A correlation in the Ising ferromagnet in a field on a two-dimensional net with coordination 4 and 6

The infinite net has sites A, B and C in each cell (x,y). The bonds are A–A(0,1), A–B, A–B(−1,0), A–C, A–C(0,−1), B–B(0,1), B–C, B–C(0,−1) and their translates, where a bare letter means cell 0. Each site has a spin + or −, and δᵢⱼ is 1 for equal spins and 0 otherwise, while uᵢ is 1 for + and 0 for −. The Boltzmann weight has a factor (3/2)^δᵢⱼ for each bond and (3/2)^uᵢ for each site. Up to a shift of the energy's zero, that is H = −ΣJσᵢσⱼ − hΣσᵢ with βJ = 0.203 and βh = 0.203. Bound ⟨δᵢⱼ⟩ on sites A and A(0,1), averaged over the lattice's symmetries, in any periodic Gibbs state.

Bounds are rounded outwards (lower ones down, upper ones up), and the gaps between them come from the printed numbers.

Averaging over lattice symmetries keeps a state Gibbs. In a Gibbs state any finite set of free sites has Boltzmann probabilities given its boundary (the Dobrushin–Lanford–Ruelle equations), but the boundary's distribution is unknown. So any quantity's average lies between its least and greatest conditional mean, and terms that average to zero by symmetry may be added to it first. The tables give these conditional means, with one boundary state for each distinct row of means, and in each ⟨X⟩ is the wanted average.

Let site 0 = A be free, with the boundary 1 = A(0,1), 2 = A(0,−1), 3 = B, 4 = B(−1,0), 5 = C, 6 = C(0,−1). Take X = (δ₀₁ + δ₀₂)/2, Y = (δ₀₅ + δ₀₆)/2 and V = (δ₁₅ + δ₂₆)/2. By symmetry ⟨Y⟩ = ⟨V⟩.
boundary | odds +:− | X | Y | V | X + (2/9)(Y − V) | X + (3/5)(Y − V)
++++++ | 2187:128 | 0.944708 | 0.944708 | 1 | 0.932 | 0.91153
+++++− | 243:32 | 243/275 | 1/2 | 1/2 | 0.884 | 0.884
++++−− | 27:8 | 27/35 | 8/35 | 0 | 0.822 | 0.909
+++−++ | 243:32 | 243/275 | 243/275 | 1 | 0.858 | 0.814
+++−+− | 27:8 | 27/35 | 1/2 | 1/2 | 0.771 | 0.771
+++−−− | 3:2 | 3/5 | 2/5 | 0 | 0.689 | 0.840
++−−++ | 27:8 | 27/35 | 27/35 | 1 | 0.721 | 0.634
++−−+− | 3:2 | 3/5 | 1/2 | 1/2 | 0.600 | 0.600
++−−−− | 2:3 | 2/5 | 3/5 | 0 | 0.533 | 0.760
+−++++ | 243:32 | 1/2 | 243/275 | 1/2 | 0.585 | 0.730
+−+++− | 27:8 | 1/2 | 1/2 | 1 | 7/18 | 0.200
+−++−+ | 27:8 | 1/2 | 1/2 | 0 | 0.611 | 0.800
+−++−− | 3:2 | 1/2 | 2/5 | 1/2 | 0.478 | 0.440
+−+−++ | 27:8 | 1/2 | 27/35 | 1/2 | 0.560 | 0.663
+−+−−− | 2:3 | 1/2 | 3/5 | 1/2 | 0.522 | 0.560
−−++++ | 27:8 | 8/35 | 27/35 | 0 | 0.400 | 0.691
−−+++− | 3:2 | 2/5 | 1/2 | 1/2 | 0.400 | 0.400
−−++−− | 2:3 | 3/5 | 3/5 | 1 | 0.511 | 0.360
X + (2/9)(Y − V) is least at +−+++−, so ⟨X⟩ ≥ 7/18. X + (3/5)(Y − V) is greatest at ++++++, so ⟨X⟩ ≤ 0.9116.

Let sites 0 = C(0,−1), 1 = A and 2 = C be free, with the boundary 3 = A(0,−1), 4 = B(0,−1), 5 = B, 6 = A(0,1), 7 = B(−1,0), 8 = B(0,1). Take X = (δ₁₃ + δ₁₆)/2, Y = (δ₀₁ + δ₁₂)/2 and V = (δ₀₃ + δ₂₆)/2. By symmetry ⟨Y⟩ = ⟨V⟩.
boundary | X | Y | V | X + (3/7)(Y − V) | X + (7/5)(Y − V)
++++++ | 0.929 | 0.837 | 0.876 | 0.912 | 0.874
+++++− | 0.9206 | 0.7868 | 0.8163 | 0.908 | 0.879
++++−+ | 0.8527 | 0.7871 | 0.8671 | 0.818 | 0.741
++++−− | 165/197 | 733/985 | 0.8045 | 0.812 | 0.753
+++−++ | 1/2 | 733/985 | 221/394 | 0.579 | 0.757
+++−+− | 1/2 | 0.68138 | 0.64992 | 0.513 | 0.544
+++−−+ | 1/2 | 0.6716 | 0.5651 | 0.546 | 0.649
+++−−− | 1/2 | 262/415 | 109/166 | 0.489 | 0.465
++−+++ | 147/179 | 631/895 | 663/895 | 0.806 | 0.771
++−++− | 63/79 | 256/395 | 256/395 | 0.797 | 0.797
++−+−+ | 49/73 | 237/365 | 261/365 | 0.643 | 0.579
++−+−− | 7/11 | 34/55 | 34/55 | 0.636 | 0.636
++−−++ | 1/2 | 34/55 | 13/22 | 0.512 | 0.538
++−−+− | 1/2 | 41/70 | 24/35 | 0.457 | 0.360
++−−−+ | 1/2 | 93/160 | 19/32 | 0.495 | 0.483
+−+++− | 0.91178 | 0.73866 | 0.75631 | 0.904 | 0.8871
+−+−++ | 1/2 | 631/895 | 1/2 | 0.588 | 0.787
+−+−+− | 1/2 | 256/395 | 93/158 | 0.525 | 0.583
+−+−−+ | 1/2 | 237/365 | 1/2 | 0.564 | 0.709
+−−++− | 27/35 | 3/5 | 97/175 | 0.791 | 0.835
+−−+−− | 3/5 | 3/5 | 13/25 | 0.634 | 0.712
+−−−++ | 1/2 | 3/5 | 1/2 | 0.543 | 0.640
−++−++ | 24/73 | 237/365 | 104/365 | 0.485 | 0.839
−++−+− | 4/11 | 34/55 | 21/55 | 0.465 | 0.695
−++−−+ | 54/103 | 297/515 | 164/515 | 0.635 | 0.886
−++−−− | 9/16 | 93/160 | 67/160 | 0.632 | 0.790
−−+−+− | 2/5 | 3/5 | 12/25 | 79/175 | 0.568
X + (3/7)(Y − V) is least at −−+−+−, so ⟨X⟩ ≥ 79/175. X + (7/5)(Y − V) is greatest at +−+++−, so ⟨X⟩ ≤ 0.8871.

Using every such identity gives a linear program for the boundary states' probabilities. Each row below adds one set of free sites, which replaces any that it contains. Gaps are relative to |⟨δᵢⱼ⟩ − 1/2|, the distance from random states, which is 0.301 at the last row's midpoint.
region added | unknowns | ⟨δᵢⱼ⟩ ≥ | ⟨δᵢⱼ⟩ ≤ | gap | time
each single site | 47 | 0.749 | 0.886 | 46% | 0.01 s
C(0,−1), A | 64 | 0.769 | 0.856 | 29% | 0.02 s
A, B | 148 | 0.778 | 0.856 | 26% | 0.04 s
A, A(0,1) | 420 | 0.790 | 0.815 | 8.3% | 0.2 s
C(0,−1), A, C | 396 | 0.790 | 0.815 | 8.3% | 0.2 s
C(0,−1), A, B | 384 | 0.790 | 0.815 | 8.3% | 0.2 s
C(0,−1), A, B, C | 296 | 0.790 | 0.815 | 8.3% | 0.06 s
C(0,−1), A, C, A(0,1), C(0,1) | 160 | 0.792 | 0.808 | 5.3% | 0.06 s
C(0,−1), A, B, C, A(0,1), C(0,1) | 256 | 0.795 | 0.806 | 3.7% | 0.3 s
C(0,−1), A, B, C, A(0,1), B(0,1), C(0,1) | 76 | 0.795 | 0.806 | 3.7% | 0.06 s

In row 9, the range is [0.471, 0.861] from one region and its own symmetries alone, [0.764, 0.816] with identities between single sites and [0.795, 0.806] with those between pairs. With the weight (3/2)^(δᵢⱼ) changed to w^(δᵢⱼ), row 9 gives [0.573, 0.580] at w = 8/7, [0.624, 0.640] at w = 5/4, [0.965, 0.969] at w = 2 and [0.767, 0.998] at w = 3.